The best order of 5 unequal line charges on a ring

5 classical particles move on a circle of radius 1: 1 of kind A (charge q = 2), 2 of kind B (charge q = 3), 1 of kind C (charge q = 6) and 1 of kind D (charge q = 9). A pair at chord distance r adds −qq′ ln r. Find the order in the ground state, and enclose its energy E₀.

Bounds, including the cost of other orders, are rounded outwards (lower ones down, upper ones up), and the closest rival's energy down and its slack up. Percentages come from the printed bounds.

Clusters first. Each pair is best off diametrically opposite, which gives AB 2 × (−4.1589), AC 1 × (−8.3178), AD 1 × (−12.4766), BB 1 × (−6.2383), BC 2 × (−12.4766), BD 2 × (−18.715), CD 1 × (−37.4299). So E₀ ≥ −135.17. The sum of a triple's three such pair energies has the minimum (certified as below) ABB −11.631 (×1), ABC −20.587 (×2), ABD −30.016 (×2), ACD −49.707 (×1), BBC −25.265 (×1), BBD −36.343 (×1), BCD −56.705 (×2). Each pair lies in 3 triples, and dividing the total by 3 gives E₀ ≥ −112.53. The 5 clusters of 4, divided by 3, give −97.76.

In a fixed cyclic order a pair's angle θ stays between 0 and 2π, and with r = 2 sin(θ/2) its energy has a second derivative of at least (1/4)qq′. Under shifts δ with Σqδ = 0, the pairs' Taylor terms ½ × (1/4)qq′(δ − δ′)² add up to (23/8)Σqδ², as Σq = 23. So trial angles with net torques G (per radian) bound their whole order by E ≥ E_trial − Σ (2/23)G²/q. Take ACBBD at 0, 65.1, 136.3, 188.9, 278.1 degrees. For each later particle, a row gives the distance, the pair energy and the torque on that particle, each calculated from the angles.
A₁ | 1.0761, −0.8797951, 9.4 | 1.8563, −3.7115852, 1.203 | 1.994, −4.1407683, −0.2335 | 1.3108, −4.8714822, −10.3716
C₂ | 1.1642, −2.7373251, 12.5711 | 1.7643, −10.2191002, 4.8056 | 1.9176, −35.1591293, −7.9978
B₃ | 0.8861, 1.0878988, 9.1051 | 1.8899, −17.1861147, 4.6748
B₄ | 1.4043, −9.1676693, 13.6898
particle | G | slack
A₁ | 0.0021 | 1.9×10⁻⁷
C₂ | 0.0211 | 6.5×10⁻⁶
B₃ | −0.0058 | 9.8×10⁻⁷
B₄ | −0.0126 | 4.6×10⁻⁶
D₅ | −0.0048 | 2.2×10⁻⁷
The rows' pair energies sum to −13.6036308 − 48.1155546 − 16.0982159 − 9.1676693. The minimum for ACBBD is therefore in [−86.985084, −86.985070].

trial for ACBBD | lower | upper | gap/(Σ_pairs qq′)
equal spacing | −89.2 | −84.9 | 2.2%
equilibrium rounded to 5° | −87.018 | −86.942 | 0.039%
equilibrium rounded to 1° | −86.9861 | −86.9844 | 0.00087%
equilibrium rounded to 0.1° | −86.985084 | −86.985070 | 7.2×10⁻⁶%
Here Σ_pairs qq′ = 195. Measured from the final upper bound, the cluster bounds leave 25%, 13% and 5.5%.

The closest rival, ABCBD, taken at 0, 45.4, 116.6, 189.3, 279.5, has the torques −0.0022, 0.0276, −0.0122, −0.0009, −0.0124, so it can't go below its energy less its slack, −86.98035 − 0.00003 = −86.98038. Certifying all 6 orders (up to rotation and reflection) at their equilibria, in interval arithmetic, took under 0.01 s.
rank | order | spacings, each to the nearest degree | E, at least
1 | ACBBD | 65, 71, 53, 89, 82 | −86.985079
2 | ABCBD | 45, 71, 73, 90, 81 | −86.98036
3 | ABDBC | 45, 89, 90, 73, 63 | −86.9518
4 | ABBCD | 45, 51, 71, 112, 80 | −86.747
5 | ABBDC | 44, 52, 89, 112, 63 | −86.715
6 | ABCDB | 44, 71, 112, 89, 44 | −86.685
The first equilibrium's energy is at most −86.985078. So −86.985079 ≤ E₀ ≤ −86.985078, and the ground state is ACBBD. Any inequivalent order costs at least 0.0047 more, about 0.0024% of Σ_pairs qq′.